Two charged anyons with statistics parameter 3/4 in a trap, between two solvable couplings

Two anyons in a plane gain the phase exp(iπα), α = 3/4, on exchange, and their wavefunction vanishes at contact. They have H = ½(p₁² + p₂² + r₁² + r₂²) + V in oscillator units, with V = 10/r at distance r. E is the lowest level with relative angular momentum α and an unexcited centre of mass.

Bounds are rounded outwards (lower ones down, upper ones up), and λ's fraction of the way between the solvable couplings is rounded down. Relative errors come from the printed numbers.

Write the state as f(r) times the free r^(3/4) exp(−r²/4). On f, H = 11/4 + K + V, and means ⟨…⟩ have the weight r^(5/2) exp(−r²/2). Here Krᵏ = k rᵏ − k(k + 3/2) rᵏ⁻². With V = λ/r and ε = E − 11/4, f = Σcₖrᵏ needs k(k + 3/2)cₖ = λcₖ₋₁ + (k − 2 − ε)cₖ₋₂, with c₀ = 1.

To end at degree 4 the series needs ε = 4, and then c₁ = (2/5)λ, c₂ = −4/7 + (2/35)λ², c₃ = −(124/945)λ + (4/945)λ³, c₄ = 4/77 − (116/10395)λ² + (2/10395)λ⁴ and c₅ = (544/96525)λ − (64/135135)λ³ + (4/675675)λ⁵. The largest zero of c₅, λ² = 40 + √648, λ ≈ 8.09048, gives the nodeless ground state f ≈ 1 + 3.236r + 3.169r² + 1.180r³ + 0.1458r⁴.

To end at degree 5 the series needs ε = 5, and then c₁ = (2/5)λ, c₂ = −5/7 + (2/35)λ², c₃ = −(6/35)λ + (4/945)λ³, c₄ = 15/154 − (6/385)λ² + (2/10395)λ⁴, c₅ = (339/25025)λ − (20/27027)λ³ + (4/675675)λ⁵ and c₆ = −1/462 + (81/125125)λ² − (2/96525)λ⁴ + (4/30405375)λ⁶. The largest zero of c₆, λ ≈ 10.7917, gives likewise f ≈ 1 + 4.317r + 5.941r² + 3.470r³ + 0.8920r⁴ + 0.08265r⁵.

ε(λ) is concave, being a minimum of linear functions, and λ = 10 lies at least 0.70691 of the way from 8.09048 to 10.7917, so ε ≥ 4 + 0.70691 ≥ 4.7069. The two exact states, used as trial states, give the tangents 4 + 1.90952 × 0.38776 ≤ 4.7405 and 5 − 0.7917 × 0.35457 ≤ 4.7193, whose slopes are their means of 1/r. The chord can be rescaled. Give the first problem 0.3 of the relative kinetic energy and 0.265 of the trap, and the second the rest. They use 8.09048(0.3³ × 0.265)^¼ + 10.7917(0.7³ × 0.735)^¼ ≈ 9.9999 of λ, so ε ≥ (23/4)√(0.3 × 0.265) + (27/4)√(0.7 × 0.735) − 7/4 ≥ 4.7129.

At λ = 10 itself, take ε = 4.699, the best from a scan, and stop at degree 5, working with exact coefficients and rounding only for display:
f ≈ 1 + 4r + 5.043r² + 2.6396r³ + 0.58111r⁴ + 0.040816r⁵
(K + V − 4.699)f ≈ 0.001965r⁴ + 0.01229r⁵.
Both are positive, so Barta gives ε ≥ 4.699.
With 4.928 and degree 4:
f ≈ 1 + 4r + 5.0103r² + 2.5475r³ + 0.49112r⁴
(K + V − 4.928)f ≈ −0.0003455r³ − 0.4558r⁴.
Their signs differ everywhere, so the mean energy is lower and ε ≤ 4.928.

⟨Krᵏ⟩ = 0 and ⟨r⟩ = μ = √2 Γ(9/4)/Γ(7/4) ≈ 1.743416 give ⟨r²⟩ = 7/2, ⟨r³⟩ = (9/2)μ, ⟨r⁴⟩ = 77/4, ⟨r⁵⟩ = (117/4)μ, ⟨r⁶⟩ = 1155/8, ⟨r⁷⟩ = (1989/8)μ and ⟨r⁸⟩ = 21945/16, and so on. So Barta's unrounded f has ⟨f²⟩ ≈ 7389.8, mean 4.699 + 0.0169839 and variance 6.42×10⁻⁵. The series ends at degree 6 with one change of sign at λ ≈ 8.645, where the second level is therefore at least 6, and it rises with λ, so Temple subtracts 6.42×10⁻⁵/(6 − 4.7159839).

Against the estimate ε ≈ 4.71594790 from 14 powers:
method | ε | relative error
chord | ≥ 4.7069 | 0.19%
rescaled chord | ≥ 4.7129 | 0.065%
series of degree 5 | ≥ 4.699 | 0.36%
Temple | ≥ 4.715933 | 0.00032%
better tangent | ≤ 4.7193 | 0.071%
series of degree 4 | ≤ 4.928 | 4.5%
mean of Barta's f | ≤ 4.715984 | 0.00077%
Hence 7.465933 ≤ E ≤ 7.465984.